Binary alloy on the square lattice, with V₁, V₂, V₃ and W

The infinite square lattice consists of the integer points (x, y), with metric R² = x² + y². Each site has an occupation n = 0 or 1, and H = Σ V nᵢnⱼ + Σ W nᵢnⱼnₖ, counting each pair once, with couplings labelled by symmetry class. A solute atom has n = 1, and a host atom n = 0. W acts on every image of the straight row (0,0), (1,0), (2,0) (2 per site).

class | R² | example | pairs per site
1 | 1 | (0,0) to (1,0) | 2
2 | 2 | (0,0) to (1,1) | 2
3 | 4 | (0,0) to (2,0) | 2

Bound the least energy per site E₀ at each concentration θ from 0 to 1, for (V₁, V₂, V₃, W) = (8, 3, 2, 3), (6, 2, 1, −1), (12, 7, 1, 2) and (10, 6, 3, 2).

With spatial averages θ = ⟨n⟩, P = ⟨nᵢnⱼ⟩ and T = ⟨nᵢnⱼnₖ⟩, the energy per site is E = 2V₁P₁ + 2V₂P₂ + 2V₃P₃ + 2WT. An inequality that holds in every state of a small cluster can be averaged over all the cluster's symmetry images. That makes it a linear constraint on these moments in any configuration, periodic or not. Below, a, b, c, … are the values on a cluster's sites, in order, and brackets give the classes of their pairs. Coexisting domains of two structures attain the chord between their points (θ, E). Kanamori's method proves a chord to be E₀ by writing E minus the chord as a sum of nonnegative terms.

For (8, 3, 2, 3), E = 16P₁ + 6P₂ + 4P₃ + 6T. A search of periodic cells suggests these structures, with moments (θ, P₁, P₂, P₃, T):
I: the pure host; (0, 0, 0, 0, 0); E = 0
II: solute atoms only where 2x − y ≡ 0 mod 5 (5-site √5×√5 cell); (1/5, 0, 0, 0, 0); E = 0
III: solute atoms only where x − y ≡ 0 mod 3 (3-site cell); (1/3, 0, 1/6, 0, 0); E = 1
IV: solute atoms only where 2x + y ≡ 0, 1 mod 4 (4-site cell); (1/2, 1/8, 1/4, 1/4, 0); E = 9/2
V: host atoms only where x − y ≡ 0 mod 3 (3-site cell); (2/3, 1/3, 1/2, 1/3, 0); E = 29/3
VI: host atoms only where 2x − y ≡ 0 mod 5 (5-site √5×√5 cell); (4/5, 3/5, 3/5, 3/5, 2/5); E = 18
VII: the pure solute; (1, 1, 1, 1, 1); E = 32

Chord I–II is exact, as E = 16P₁ + 6P₂ + 4P₃ + 6T ≥ 0.
On the centred square a (0,−1), b (−1,0), c (0,0), d (1,0), e (0,1) [ac, bc, cd, ce in class 1; ab, ad, be, de in 2; ae, bd in 3], the integer N = a+b+c+d+e has ⟨N⟩ = 5θ and ⟨N²⟩ = 5θ + 8P₁ + 8P₂ + 4P₃, so (N−1)(N−2) ≥ 0 gives L₁ = 1 − 5θ + 4P₁ + 4P₂ + 2P₃ ≥ 0.
Chord II–III is exact, as E − ((15/2)θ − 3/2) = (3/2)L₁ + 10P₁ + P₃ + 6T ≥ 0.
On the straight row a (0,0), b (1,0), c (2,0) [ab, bc in 1; ac in 3], (a+b+c−1)(a+b+c−2) ≥ 0 gives L₂ = 1 − 3θ + 2P₁ + P₃ ≥ 0.
On the square a (0,0), b (1,0), c (0,1), d (1,1) [ab, ac, bd, cd in 1; ad, bc in 2], N = a+b+c+d has ⟨N⟩ = 4θ and ⟨N²⟩ = 4θ + 8P₁ + 4P₂, so (N−1)(N−2) ≥ 0 gives L₃ = 1 − 4θ + 4P₁ + 2P₂ ≥ 0.
On the sites of L₁, N = a+b+2c+d+e has ⟨N⟩ = 6θ and ⟨N²⟩ = 8θ + 16P₁ + 8P₂ + 4P₃, so (N−2)(N−3) ≥ 0 gives L₄ = 3 − 11θ + 8P₁ + 4P₂ + 2P₃ ≥ 0.
Chord III–IV is exact, as E − (21θ − 6) = 2L₂ + L₃ + L₄ + 6T ≥ 0.
On the sites of L₃, N = a+b+c+d has ⟨N⟩ = 4θ and ⟨N²⟩ = 4θ + 8P₁ + 4P₂, so (N−2)(N−3) ≥ 0 gives L₅ = 3 − 8θ + 4P₁ + 2P₂ ≥ 0.
On the sites of L₁, N = a+b+2c+d+e has ⟨N⟩ = 6θ and ⟨N²⟩ = 8θ + 16P₁ + 8P₂ + 4P₃, so (N−3)(N−4) ≥ 0 gives L₆ = 6 − 17θ + 8P₁ + 4P₂ + 2P₃ ≥ 0.
Chord IV–V is exact, as E − (31θ − 11) = 2L₂ + L₅ + L₆ + 6T ≥ 0.
On (0,0), (2,0) [in class 3], L₇ = ⟨(1−a)(1−b)⟩ = 1 − 2θ + P₃ ≥ 0.
On (0,0), (1,0) [in class 1], L₈ = ⟨(1−a)(1−b)⟩ = 1 − 2θ + P₁ ≥ 0.
On (0,0), (1,0), (2,0) [ab, bc in class 1; abc in T], L₉ = ⟨b(1−a)(1−c)⟩ = θ − 2P₁ + T ≥ 0.
On the sites of L₁, N = a+b+c+d+e has ⟨N⟩ = 5θ and ⟨N²⟩ = 5θ + 8P₁ + 8P₂ + 4P₃, so (N−3)(N−4) ≥ 0 gives L₁₀ = 6 − 15θ + 4P₁ + 4P₂ + 2P₃ ≥ 0.
Chord V–VI is exact, as E − ((125/2)θ − 32) = L₇ + 22L₈ + 6L₉ + (3/2)L₁₀ ≥ 0.
On (0,0), (1,1) [in class 2], L₁₁ = ⟨(1−a)(1−b)⟩ = 1 − 2θ + P₂ ≥ 0.
Chord VI–VII is exact, as E − (70θ − 38) = 4L₇ + 28L₈ + 6L₉ + 6L₁₁ ≥ 0.

The formation energies E − 32θ are −32/5 (II), −29/3 (III), −23/2 (IV), −35/3 (V) and −38/5 (VI). A linear program at fixed θ also bounds E₀, starting from the range that the one-site moment leaves each term alone (Fréchet's inequalities). The table gives its bound at the θ of II, III, IV, V and VI as larger clusters are admitted, and the worst gap there, relative to the 11/3 by which V beats a random arrangement with the same θ, which has E = 40/3.

θ | 1/5 | 1/3 | 1/2 | 2/3 | 4/5 | gap
each term alone (Fréchet) | 0 | 0 | 0 | 26/3 | 18 | 123%
plus L on ≤ 3 sites | 0 | 0 | 2 | 26/3 | 18 | 68%
plus L on ≤ 4 sites | 0 | 1 | 4 | 29/3 | 18 | 14%
plus L on ≤ 5 sites | 0 | 1 | 9/2 | 29/3 | 18 | 0

For (6, 2, 1, −1), E = 12P₁ + 4P₂ + 2P₃ − 2T. The candidates are:
I: θ = 0, E = 0
II: θ = 1/5, E = 0
III: θ = 1/3, E = 2/3
VIII: solute atoms only where x + y ≡ 0 mod 2 (2-site √2×√2 cell); (1/2, 0, 1/2, 1/2, 0); E = 3
IX: host atoms only where 2x + y ≡ 0 mod 4 (4-site cell); (3/4, 1/2, 1/2, 5/8, 3/8); E = 17/2
VII: θ = 1, E = 16

On the sites of L₉, ⟨ab(1−c) + bc(1−a)⟩ = 2P₁ − 2T, so L₁₂ = P₁ − T ≥ 0.
Chord I–II is exact, as E = 2L₁₂ + 10P₁ + 4P₂ + 2P₃ ≥ 0.
Chord II–III is exact, as E − (5θ − 1) = L₁ + 2L₁₂ + 6P₁ ≥ 0.
On (0,0), (1,0), (2,0) [ab, bc in 1; ac in 3; abc in T], L₁₃ = ⟨(1−a)(1−b)(1−c)⟩ = 1 − 3θ + 2P₁ + P₃ − T ≥ 0.
Chord III–VIII is exact, as E − (14θ − 4) = 2L₃ + 2L₁₃ ≥ 0.
Chord VIII–IX is exact, as E − (22θ − 8) = 2L₅ + 2L₁₃ ≥ 0.
Chord IX–VII is exact, as E − (30θ − 14) = 8L₈ + 4L₁₁ + 2L₁₃ ≥ 0.
The formation energies E − 16θ are −16/5 (II), −14/3 (III), −5 (VIII) and −7/2 (IX).

For (12, 7, 1, 2), E = 24P₁ + 14P₂ + 2P₃ + 4T. The candidates are:
I: θ = 0, E = 0
II: θ = 1/5, E = 0
X: solute atoms only where 2x + y ≡ 0 mod 4 (4-site cell); (1/4, 0, 0, 1/8, 0); E = 1/4
XI: solute atoms only where 2x − y ≡ 0, 1 mod 5 (5-site √5×√5 cell); (2/5, 1/10, 1/10, 1/10, 0); E = 4
IV: θ = 1/2, E = 7
V: θ = 2/3, E = 47/3
IX: θ = 3/4, E = 87/4
VI: θ = 4/5, E = 128/5
VII: θ = 1, E = 44

Chord I–II is exact, as E = 24P₁ + 14P₂ + 2P₃ + 4T ≥ 0.
Chord II–X is exact, as E − (5θ − 1) = L₁ + 20P₁ + 10P₂ + 4T ≥ 0.
Chord X–XI is exact, as E − (25θ − 6) = L₁ + 5L₃ + 4T ≥ 0.
On the sites of L₁, N = a+b+c+d+e has ⟨N⟩ = 5θ and ⟨N²⟩ = 5θ + 8P₁ + 8P₂ + 4P₃, so (N−2)(N−3) ≥ 0 gives L₁₄ = 3 − 10θ + 4P₁ + 4P₂ + 2P₃ ≥ 0.
Chord XI–IV is exact, as E − (30θ − 8) = 5L₃ + L₁₄ + 4T ≥ 0.
On the centred square a (0,−1), b (−1,0), c (0,0), d (1,0), e (0,1), add these lines, whose means follow the arrows:
  −2(a + b + d + e) − 3c → −11θ
  ac + bc + cd + ce → 4P₁
  ab + ad + be + de → 4P₂
  ace + bcd → 2T
Over 2⁵ states the least sum is −4, so L₁₅ = 4 − 11θ + 4P₁ + 4P₂ + 2T ≥ 0.
Chord IV–V is exact, as E − (52θ − 19) = 3L₅ + 2L₁₃ + 2L₁₅ + 2T ≥ 0.
On the sites of L₁₃, ⟨a(1−b)(1−c) + c(1−a)(1−b)⟩ = 2θ − 2P₁ − 2P₃ + 2T, so L₁₆ = θ − P₁ − P₃ + T ≥ 0.
Chord V–IX is exact, as E − (73θ − 33) = L₅ + 12L₈ + 3L₁₀ + 4L₁₆ ≥ 0.
Chord IX–VI is exact, as E − (77θ − 36) = 16L₈ + 3L₁₀ + 2L₁₁ + 4L₁₆ ≥ 0.
Chord VI–VII is exact, as E − (92θ − 48) = 6L₇ + 28L₈ + 14L₁₁ + 4L₁₆ ≥ 0.
The formation energies E − 44θ are −44/5 (II), −43/4 (X), −68/5 (XI), −15 (IV), −41/3 (V), −45/4 (IX) and −48/5 (VI).

For (10, 6, 3, 2), E = 20P₁ + 12P₂ + 6P₃ + 4T. The candidates are:
I: θ = 0, E = 0
II: θ = 1/5, E = 0
III: θ = 1/3, E = 2
XI: θ = 2/5, E = 19/5
IV: θ = 1/2, E = 7
V: θ = 2/3, E = 44/3
VI: θ = 4/5, E = 122/5
VII: θ = 1, E = 42

Chord I–II is exact, as E = 20P₁ + 12P₂ + 6P₃ + 4T ≥ 0.
Chord II–III is exact, as E − (15θ − 3) = 3L₁ + 8P₁ + 4T ≥ 0.
Chord III–XI is exact, as E − (27θ − 7) = L₁ + 2L₄ + 4T ≥ 0.
Chord XI–IV is exact, as E − (32θ − 9) = 2L₄ + L₁₄ + 4T ≥ 0.
On a (0,0), b (1,0), c (2,0), d (0,1), e (1,1), f (2,1), g (0,2), k (1,2), l (2,2), add:
  −(a + c + g + l) − 2(b + d + f + k) − 5e → −17θ
  be + de + ef + ek → 4P₁
  ae + bd + bf + ce + dk + eg + el + fk → 8P₂
  abc + adg + bek + cfl + def + gkl → 6T
Over 2⁹ states the least sum is −6, so L₁₇ = 6 − 17θ + 4P₁ + 8P₂ + 6T ≥ 0.
Chord IV–V is exact, as E − (46θ − 16) = 2L₂ + (2/3)L₅ + 4L₁₃ + (4/3)L₁₇ ≥ 0.
Chord V–VI is exact, as E − (73θ − 34) = 16L₈ + 4L₉ + 3L₁₀ ≥ 0.
Chord VI–VII is exact, as E − (88θ − 46) = 10L₇ + 24L₈ + 12L₁₁ + 4L₁₆ ≥ 0.
The formation energies E − 42θ are −42/5 (II), −12 (III), −13 (XI), −14 (IV), −40/3 (V) and −46/5 (VI).

The searches whose results were kept took 0.6 s.